Delsarte–Yudin bounds for 61 particles on the sphere S² with the soft-core repulsion 1/(1 + (r/1.5)³)

N = 61 classical particles lie on the unit sphere in ℝ³, and r is the chord between two. The energy E sums 1/(1 + (r/1.5)³) over all 1830 pairs, and E₀ is its minimum. Particles may coincide.

Bounds, including those on the energy's second difference in N, are rounded outwards (lower ones down, upper ones up). Gaps and the slack on the trial come from the printed bounds, and shares of the slack are rounded so that they add up.

Write 1/(1 + (r/1.5)³) as f(t), with t = x·y = 1 − r²/2. The zonal polynomials of S² are P₁ = t, P₂ = (3t² − 1)/2, P₃ = (5t³ − 3t)/2, P₄ = (35t⁴ − 30t² + 3)/8, P₅ = (63t⁵ − 70t³ + 15t)/8, … By the addition theorem, each structure factor S_k = 1 + (2/61) Σ_pairs P_k(t) is a sum of squares. For h = Σ c_k P_k,
E = 1860.5 c₀ − 30.5 h(1) + Σ_pairs (f − h) + 30.5 Σ_(k≥1) c_k S_k,
so E₀ ≥ 1860.5 c₀ − 30.5 h(1) if h ≤ f and c₁, c₂, … ≥ 0. Numerically f = 0.589 + 0.371 P₁ + 0.0796 P₂ − 0.00945 P₃ − 0.0159 P₄ − 0.00828 P₅ − 0.00324 P₆ + … The negative P₃ term rules out h = f.

Linear programs find h, and interval arithmetic proves h ≤ f. The dual optimum (uncertified) gives a particle w partners at each contact point t, and its first negative S_k shows the least degree worth trying next.
degree | t (w) with w ≥ 0.01 | f(t) | lower bound | next S_k ≤ −0.002 (k ≤ 30) | seconds
1 | −0.017 (60) | 0.538 | 984.3 | S₂ = −29 | 0.05
2 | −1 (3.6), −0.245 (43.3), 1 (13.2) | 0.297, 0.462, 1 | 1043.630 | S₅ = −4.0 | 0.02
5 | −0.895 (3.6), −0.263 (42.9), 1 (13.5) | 0.314, 0.457, 1 | 1043.797 | – | 0.05

The best of 300 descents puts the particles on 4 sites, to within r = 0.02: 1 site holding 16 and 3 sites holding 15. Pairs of sites lie at t = −0.347 (×3), −0.319 (×3). Its S_k start 0.0025, 0.043, 34, 16, 0.074, 24. Its verified energy gives 1043.797 ≤ E₀ ≤ 1044.015. Random positions average 1077.75, so the correlation energy (the amount that the upper bound saves) is 33.74. Relative to the correlation energy, the gap is 177% at degree 1, 1.1% at 2 and 0.65% at 5.

A short certificate is exactly
h = 0.577421 + 0.3501 P₁ + 0.07077 P₂ + 0.0017 P₅,
with h ≤ f proved on 24 subintervals. It has h(1) = 0.999991 against f(1) = 1, so E₀ ≥ 1043.792. Its slack on the trial is 0.223. From unrounded values, the S_k supply 55.6% of that, including S₁ (11.9%) and S₂ (42.0%). The table shares out the rest, assigning the trial's pairs to the nearest local minimum of f − h.
t | P₁, P₂, P₅ | f | h | pairs | share of slack
−0.895 | −0.895, 0.702, 0.073 | 0.313856 | 0.313853 | 0 | 0%
−0.263 | −0.263, −0.396, −0.344 | 0.456719 | 0.456718 | 1395 | 42.6%
1 | 1, 1, 1 | 1.000000 | 0.999991 | 435 | 1.8%

The same h gives E₀ ≥ 0.2887105N² − 0.4999955N for every N.
N | lower | trial's sites × occupancy | upper
59 | 975.501 | 3×15 + 1×14 | 975.715
60 | 1009.35 | 1×11 + 4×10 + 1×9 | 1011.93
61 | 1043.792 | 1×16 + 3×15 | 1044.015
62 | 1078.80 | 2×11 + 4×10 | 1081.56
63 | 1114.39 | 3×11 + 3×10 | 1117.21
With the best bounds for 61, this puts E₀(62) − 2E₀(61) + E₀(60) between 0.1 and 5.9.

Must particles come close? If all pairs have r ≥ r₀, h ≤ f is only needed there, and degree 30 gives E ≥ 1043.844 for r₀ = 0.02 and E ≥ 1044.084 for r₀ = 0.05. The last exceeds the upper bound, so every ground state has a pair with r < 0.05.